Conserved strings in an Ising–XXZ model on an open ladder of three rungs

Each site has a spin ½ with Pauli matrices X, Y, Z, and a string is a product of these. Find the lowest eigenvalue E₀, and the next, of
  (a) H = −2Z₁Z₂ − Z₁Z₃ − Z₂Z₄ + Z₃Z₄ + Z₃Z₅ + Z₄Z₆ − 2Z₅Z₆ + 2X₁X₂ + 2Y₁Y₂ + 2X₅X₆ + 2Y₅Y₆
  (b) H = 2Z₁Z₂ + 2Z₁Z₃ + 2Z₂Z₄ + 2Z₃Z₄ + 2Z₃Z₅ + 2Z₄Z₆ + 2Z₅Z₆ + X₁X₂ + Y₁Y₂ + X₅X₆ + Y₅Y₆

Lower bounds are rounded down. Percentages come from the rounded numbers as printed.

(a) A sum Σ aP of mutually anticommuting strings squares to Σ a², so it is at least −√(Σ a²). Splitting the terms into such groups,
  2X₁X₂ − Z₁Z₃ ≥ −√(4 + 1) = −√5
  2Y₁Y₂ − Z₂Z₄ ≥ −√(4 + 1) = −√5
  Z₃Z₅ + 2X₅X₆ ≥ −√(1 + 4) = −√5
  Z₄Z₆ + 2Y₅Y₆ ≥ −√(1 + 4) = −√5
  −2Z₁Z₂ + Z₃Z₄ − 2Z₅Z₆ ≥ −5 (term by term)
and E₀ ≥ −5 − 4√5 ≥ −13.9443.

The independent strings q₁ = Z₁Z₂, q₂ = Z₃Z₄ and q₃ = Z₅Z₆ commute with each other and with every term, so each can be set to ±1. Since Z₂Z₄ = q₁q₂·Z₁Z₃, Z₄Z₆ = q₂q₃·Z₃Z₅, Y₁Y₂ = −q₁·X₁X₂, Y₅Y₆ = −q₃·X₅X₆, Z₁Z₂ = q₁, Z₃Z₄ = q₂, Z₅Z₆ = q₃,
  H = −2q₁ + q₂ − 2q₃ + (−1 − q₁q₂)Z₁Z₃ + (2 − 2q₁)X₁X₂ + (1 + q₂q₃)Z₃Z₅ + (2 − 2q₃)X₅X₆.
Here Z₁Z₃ and X₁X₂ anticommute, and Z₃Z₅ and X₅X₆ anticommute, while the two groups commute. In a sector both groups and their product are traceless, so each gives a square root with either sign.

Each row is a sector. Its lowest level is the constant, if any, minus the length of each vector of coefficients.
q₁ q₂ q₃ | constant | coefficients of Z₁Z₃, X₁X₂ | coefficients of Z₃Z₅, X₅X₆ | lowest level
+ + + | −3 | (−2, 0) | (2, 0) | −7
+ + − | 1 | (−2, 0) | (0, 4) | −5
+ − + | −5 | (0, 0) | (0, 0) | −5
+ − − | −1 | (0, 0) | (2, 4) | −1 − 2√5 ≈ −5.472
− + + | 1 | (0, 4) | (2, 0) | −5
− + − | 5 | (0, 4) | (0, 4) | −3
− − + | −1 | (−2, 4) | (0, 0) | −1 − 2√5 ≈ −5.472
− − − | 3 | (−2, 4) | (2, 4) | 3 − 4√5 ≈ −5.944

Each choice of the q's and of the roots' signs holds two states. So E₀ = −7, with two states. The next level is 3 − 4√5, and the gap is 10 − 4√5 ≈ 1.0557. The first bound was 99% too low.

(b) Grouping the terms,
  X₁X₂ + 2Z₁Z₃ ≥ −√(1 + 4) = −√5
  Y₁Y₂ + 2Z₂Z₄ ≥ −√(1 + 4) = −√5
  2Z₃Z₅ + X₅X₆ ≥ −√(4 + 1) = −√5
  2Z₄Z₆ + Y₅Y₆ ≥ −√(4 + 1) = −√5
  2Z₁Z₂ + 2Z₃Z₄ + 2Z₅Z₆ ≥ −6 (term by term)
and E₀ ≥ −6 − 4√5 ≥ −14.9443.

As before,
  H = 2q₁ + 2q₂ + 2q₃ + (2 + 2q₁q₂)Z₁Z₃ + (1 − q₁)X₁X₂ + (2 + 2q₂q₃)Z₃Z₅ + (1 − q₃)X₅X₆.

q₁ q₂ q₃ | constant | coefficients of Z₁Z₃, X₁X₂ | coefficients of Z₃Z₅, X₅X₆ | lowest level
+ + + | 6 | (4, 0) | (4, 0) | −2
+ + − | 2 | (4, 0) | (0, 2) | −4
+ − + | 2 | (0, 0) | (0, 0) | 2
+ − − | −2 | (0, 0) | (4, 2) | −2 − 2√5 ≈ −6.472
− + + | 2 | (0, 2) | (4, 0) | −4
− + − | −2 | (0, 2) | (0, 2) | −6
− − + | −2 | (4, 2) | (0, 0) | −2 − 2√5 ≈ −6.472
− − − | −6 | (4, 2) | (4, 2) | −6 − 4√5 ≈ −14.944

Each choice of the q's and of the roots' signs holds two states. So E₀ = −6 − 4√5 ≈ −14.9443, with two states. The next level is −2 − 2√5, and the gap is 4 + 2√5 ≈ 8.4721. The first bound was already exact.